At which order in the interaction does each density-matrix bound fail? KCH₃, (6e, 6o)

The model geometry is C3v, with these bond lengths in Å: K–C 2.69; each C–H 1.10. Angle: H1–C–H2 107°. H is the Coulomb Hamiltonian of 6 electrons in the 6 active orbitals of a ¹A′ CASSCF/def2-SVP solution, with 11 inner orbitals (9 a′, 2 a″) kept full. The orbitals listed are the canonical Hartree–Fock orbitals of this H. This finite model is defined by its integrals in double precision, and its lower bounds say nothing about the continuum.

Orbitals (Cs labels; main atomic weights):
1 (a′): σ(C–H); H 1s 45%, C 2p 30%
2 (a′): σ(C–H1); C 2p 52%, H1 1s 32%
3 (a″): σ(C–H2, C–H3); C 2p 52%, H2/H3 1s 48%
4 (a′): σ*(C–H); H 1s 48%, C 2s 33%
5 (a′): σ*(C–H1); C 2p 39%, H1 1s 31%, non-valence 14%
6 (a″): σ*(C–H2, C–H3); H2/H3 1s 46%, C 2p 39%, non-valence 14%

The determinant Φ with occupations |222000⟩ lies at −638.6036 hartree. E is H's lowest singlet eigenvalue, in millihartree (mEh) from there, and −E will be called the correlation energy. Now let F be Φ's Fock operator and H(λ) = F + λ(H − F), with integrals again in double precision. E(λ) is its lowest singlet eigenvalue minus ⟨Φ|H(λ)|Φ⟩. How do the lower bounds on E(λ)/λ² depend on λ?

Energy bounds are rounded outwards (lower ones down, upper ones up). The gaps and percentages that follow come from the printed numbers.

⟨H⟩ is linear in the one- and two-electron density matrices (the moments), so its minimum under conditions that every state obeys is a lower bound, here certified in interval arithmetic. The minimizing moments are called the optimum. With annihilators a, occupations n = a†a and their total N, ⟨B†B⟩ ≥ 0 for any linear combination B of monomials aa (D), a†a† (Q) or a†a (G). For aaa (T1) or a†aa (T2), the three-electron terms cancel in ⟨B†B + BB†⟩ ≥ 0. The moments are spin-invariant, and obey the sum rules ⟨X(N − 6)⟩ = ⟨XS_z⟩ = 0 for X = 1 or a†a.

The orbital energies are −632, −423, −423, 738, 793, 793 mEh. As λ → 0, E/λ² tends to the MP2 energy. In it, moving electrons i,j → a,b gives −c(x² + y² − xy)/Δ, with the repulsion integrals x = (i,a|j,b) and y = (i,b|j,a), the rise Δ in orbital energies, and c = 1, 2 or 4 orderings of the indices. The largest terms are:
1,3 → 4,6: (1,4|3,6) = −84 and (1,6|3,4) = −37, so −4×(84² + 37² − 84×37)/2586 = −8.2
1,2 → 4,5: (1,4|2,5) = −84 and (1,5|2,4) = −37, so −4×(84² + 37² − 84×37)/2586 = −8.2
2,3 → 5,6: (2,5|3,6) = 70 and (2,6|3,5) = 21, so −4×(70² + 21² − 70×21)/2432 = −6.4
2,2 → 5,5: (2,5|2,5) = 113, so −113²/2432 = −5.3
3,3 → 6,6: (3,6|3,6) = 113, so −113²/2432 = −5.3
1,1 → 4,4: (1,4|1,4) = 110, so −110²/2740 = −4.4
2,2 → 4,4: (2,4|2,4) = 44, so −44²/2322 = −0.8
From unrounded integrals, all terms add up to −42.43 (uncertified).

Bounds on E/λ², from above by the numerically exact full-CI state Ψ, with each gap as a share of that correlation energy. Pauli caps each spin orbital at one electron, and – was not solved.
λ | weight of Φ | upper | D+Pauli | DQ | DG | DQG | DQG+T1 | DQG+T1+T2
1/32 | 0.99998 | −42.7197 | −23746 (55486%) | −174.7 (309%) | −45.60 (6.7%) | −44.167 (3.4%) | −42.8819 (0.38%) | –
1/16 | 0.99993 | −43.0167 | −11956 (27694%) | −175.9 (309%) | −45.92 (6.7%) | −44.489 (3.4%) | −43.1773 (0.37%) | –
1/8 | 0.9997 | −43.6278 | −6062 (13795%) | −178.2 (308%) | −46.60 (6.8%) | −45.157 (3.5%) | −43.7873 (0.37%) | −43.6281 (0.00069%)
1/4 | 0.9988 | −44.9241 | −3118 (6841%) | −183.2 (308%) | −48.04 (6.9%) | −46.587 (3.7%) | −45.0893 (0.37%) | −44.9255 (0.0031%)
1/2 | 0.9946 | −47.8631 | −1652 (3352%) | −194.7 (307%) | −51.36 (7.3%) | −49.863 (4.2%) | −48.083 (0.46%) | −47.8730 (0.021%)
1 | 0.971 | −55.7325 | −942 (1590%) | −228.8 (311%) | −60.42 (8.4%) | −58.82 (5.5%) | −56.326 (1.1%) | −55.8200 (0.16%)
2 | 0.640 | −94.677 | −711 (651%) | −558 (489%) | −102.62 (8.4%) | −101.05 (6.7%) | −97.97 (3.5%) | −96.041 (1.4%)
−1/2 | 0.9966 | −38.3966 | −2104 (5380%) | −158.4 (313%) | −40.87 (6.4%) | −39.662 (3.3%) | −38.653 (0.67%) | −38.3994 (0.0073%)
−1 | 0.988 | −35.2644 | −1156 (3178%) | −146.5 (315%) | −37.54 (6.5%) | −36.486 (3.5%) | −35.669 (1.1%) | −35.2784 (0.040%)
seconds at λ = 1 | – | – | 0.02 | 0.02 | 0.03 | 0.04 | 0.08 | 0.4

If a gap in E goes as λᵖ, then doubling λ multiplies the gap in E/λ² by 2ᵖ⁻².
conditions | λ | p
D+Pauli | 1/32 to 1/16 | 2 + log₂(11912.9833/23703.2803) = 1.0
DQ | 1/32 to 1/16 | 2 + log₂(132.8833/131.9803) = 2.0
DG | 1/32 to 1/16 | 2 + log₂(2.9033/2.8803) = 2.0
DQG | 1/32 to 1/16 | 2 + log₂(1.4723/1.4473) = 2.0
DQG+T1 | 1/32 to 1/16 | 2 + log₂(0.1606/0.1622) = 2.0
DQG+T1+T2 | 1/2 to 1 | 2 + log₂(0.0875/0.0099) = 5.1
To judge by these couplings: D+Pauli fails already at first order; DQ, DG, DQG and DQG+T1 get the second-order (MP2) term wrong; DQG+T1+T2 has an error that falls much faster than λ².

An eigenvalue is the least value of a condition's mean square over B with coefficients of norm 1. These are uncertified, like the moments below (– if above −10⁻⁵).
λ | 1/8 | 1/4 | 1/2 | 1 | 2 | −1/2 | −1
G at the DQ optimum | −0.0085 | −0.035 | −0.15 | −0.60 | −2.0 | −0.095 | −0.27
T1 at the DQG optimum | −0.00003 | −0.00012 | −0.00048 | −0.0028 | −0.026 | −0.00027 | −0.00079
T2 at the DQG optimum | −0.00004 | −0.00016 | −0.00067 | −0.0036 | −0.035 | −0.00060 | −0.0017

At λ = 1/4, the DQ optimum violates G, for example on orbitals 4 [σ*(C–H)] and 5 [σ*(C–H1)]. Take B₁ = a†₄↑a₅↓ and B₂ = a†₅↑a₄↓.
rounded mean of | Ψ | DQ
B₁†B₁ = (1−n₄↑)n₅↓ = n₅↓ − n₄↑n₅↓ | 0.0003 | −0.0001
B₂†B₂ = n₄↓(1−n₅↑) = n₄↓ − n₄↓n₅↑ | 0.0003 | −0.0001
B₁†B₂ = a†₅↓a₄↑a†₅↑a₄↓ = −a†₅↑a†₅↓a₄↓a₄↑ | −0.0001 | −0.0009
The last column's −0.0001 for B₁ is already impossible, and the cross term makes it worse. For B = B₁ + B₂, ⟨B†B⟩ = −0.0001 − 0.0001 − 2×0.0009 = −0.0020, against 0.0004 in Ψ.

At λ = 1/4, the DQG optimum violates T1, for example on orbitals 1 [σ(C–H)], 2 [σ(C–H1)], 4 [σ*(C–H)] and 5 [σ*(C–H1)]. Take B₁ = a₅↑a₄↑a₂↓ and B₂ = a₄↓a₄↑a₁↑ (braces are anticommutators).
rounded mean of | Ψ | DQG
{B₁†, B₁} = n₂↓n₄↑n₅↑ + (1−n₂↓)(1−n₄↑)(1−n₅↑) = 1 − n₂↓ − n₄↑ − n₅↑ + n₂↓n₄↑ + n₂↓n₅↑ + n₄↑n₅↑ | 0.000134 | 0.000110
{B₂†, B₂} = n₁↑n₄↑n₄↓ + (1−n₁↑)(1−n₄↑)(1−n₄↓) | 0.000083 | −0.000005
{B₁†, B₂} = [n₄↑ + (1−n₄↑)]a†₂↓a†₅↑a₄↓a₁↑ = a†₂↓a†₅↑a₄↓a₁↑ | −0.000039 | −0.000064
The last column's −0.000005 for B₂ is already impossible, and the cross term makes it worse. For B = B₁ + 2B₂, ⟨B†B + BB†⟩ = 0.000110 − 4×0.000005 − 4×0.000064 = −0.000166, against 0.000310 in Ψ.

At λ = 1/4, the DQG optimum violates T2, for example on orbitals 1 [σ(C–H)], 2 [σ(C–H1)], 4 [σ*(C–H)] and 5 [σ*(C–H1)]. Take B₁ = a†₁↓a₂↑a₁↑ and B₂ = a†₅↓a₄↑a₁↑.
rounded mean of | Ψ | DQG
{B₁†, B₁} = n₁↑(1−n₁↓)n₂↑ + (1−n₁↑)n₁↓(1−n₂↑) = n₁↓ − n₁↑n₁↓ + n₁↑n₂↑ − n₁↓n₂↑ | 0.000154 | 0.000103
{B₂†, B₂} = n₁↑n₄↑(1−n₅↓) + (1−n₁↑)(1−n₄↑)n₅↓ | 0.000095 | −0.000003
{B₁†, B₂} = [n₁↑ + (1−n₁↑)]a†₂↑a†₅↓a₄↑a₁↓ = a†₂↑a†₅↓a₄↑a₁↓ | −0.000039 | −0.000064
The last column's −0.000003 for B₂ is already impossible, and the cross term makes it worse. For B = B₁ + 2B₂, ⟨B†B + BB†⟩ = 0.000103 − 4×0.000003 − 4×0.000064 = −0.000165, against 0.000378 in Ψ.

At λ = 2, the DQ optimum violates G, for example on orbitals 1 [σ(C–H)], 3 [σ(C–H2, C–H3)], 4 [σ*(C–H)] and 6 [σ*(C–H2, C–H3)]. Take B₁ = a†₁↑a₃↑ and B₂ = a†₄↓a₆↓.
rounded mean of | Ψ | DQ
B₁†B₁ = (1−n₁↑)n₃↑ = n₃↑ − n₁↑n₃↑ | 0.114 | 0.017
B₂†B₂ = (1−n₄↓)n₆↓ = n₆↓ − n₄↓n₆↓ | 0.117 | 0.017
B₁†B₂ = a†₃↑a₁↑a†₄↓a₆↓ = a†₃↑a†₄↓a₆↓a₁↑ | 0.078 | 0.503
In the last column the cross term's size exceeds the Cauchy–Schwarz limit √(0.017×0.017) = 0.017. For B = B₁ − B₂, ⟨B†B⟩ = 0.017 + 0.017 − 2×0.503 = −0.972, against 0.075 in Ψ.

At λ = −1, the DG optimum violates Q, for example on orbitals 1 [σ(C–H)], 2 [σ(C–H1)] and 5 [σ*(C–H1)]. Take B₁ = a†₅↑a†₅↓, B₂ = a†₂↑a†₂↓ and B₃ = a†₁↑a†₁↓.
rounded mean of | Ψ | DG
B₁†B₁ = (1−n₅↑)(1−n₅↓) = 1 − n₅↑ − n₅↓ + n₅↑n₅↓ | 0.9938 | 0.9945
B₂†B₂ = (1−n₂↑)(1−n₂↓) = 1 − n₂↑ − n₂↓ + n₂↑n₂↓ | 0.0018 | 0.0019
B₃†B₃ = (1−n₁↑)(1−n₁↓) = 1 − n₁↑ − n₁↓ + n₁↑n₁↓ | 0.0013 | 0.0013
B₁†B₂ = a₅↓a₅↑a†₂↑a†₂↓ = a†₂↑a†₂↓a₅↓a₅↑ | 0.0383 | 0.0443
B₁†B₃ = a₅↓a₅↑a†₁↑a†₁↓ = a†₁↑a†₁↓a₅↓a₅↑ | 0.0102 | 0.0195
B₂†B₃ = a₂↓a₂↑a†₁↑a†₁↓ = a†₁↑a†₁↓a₂↓a₂↑ | 0.0009 | −0.0003
For B = B₁ − 13B₂ − 9B₃, the last column gives ⟨B†B⟩ = 0.9945 + 169×0.0019 + 81×0.0013 − 26×0.0443 − 18×0.0195 − 234×0.0003 = −0.1521, against 0.4345 in Ψ.

The DQ gap is 37 times the DG gap with repulsion (λ = 1), and 49 times it with attraction (λ = −1).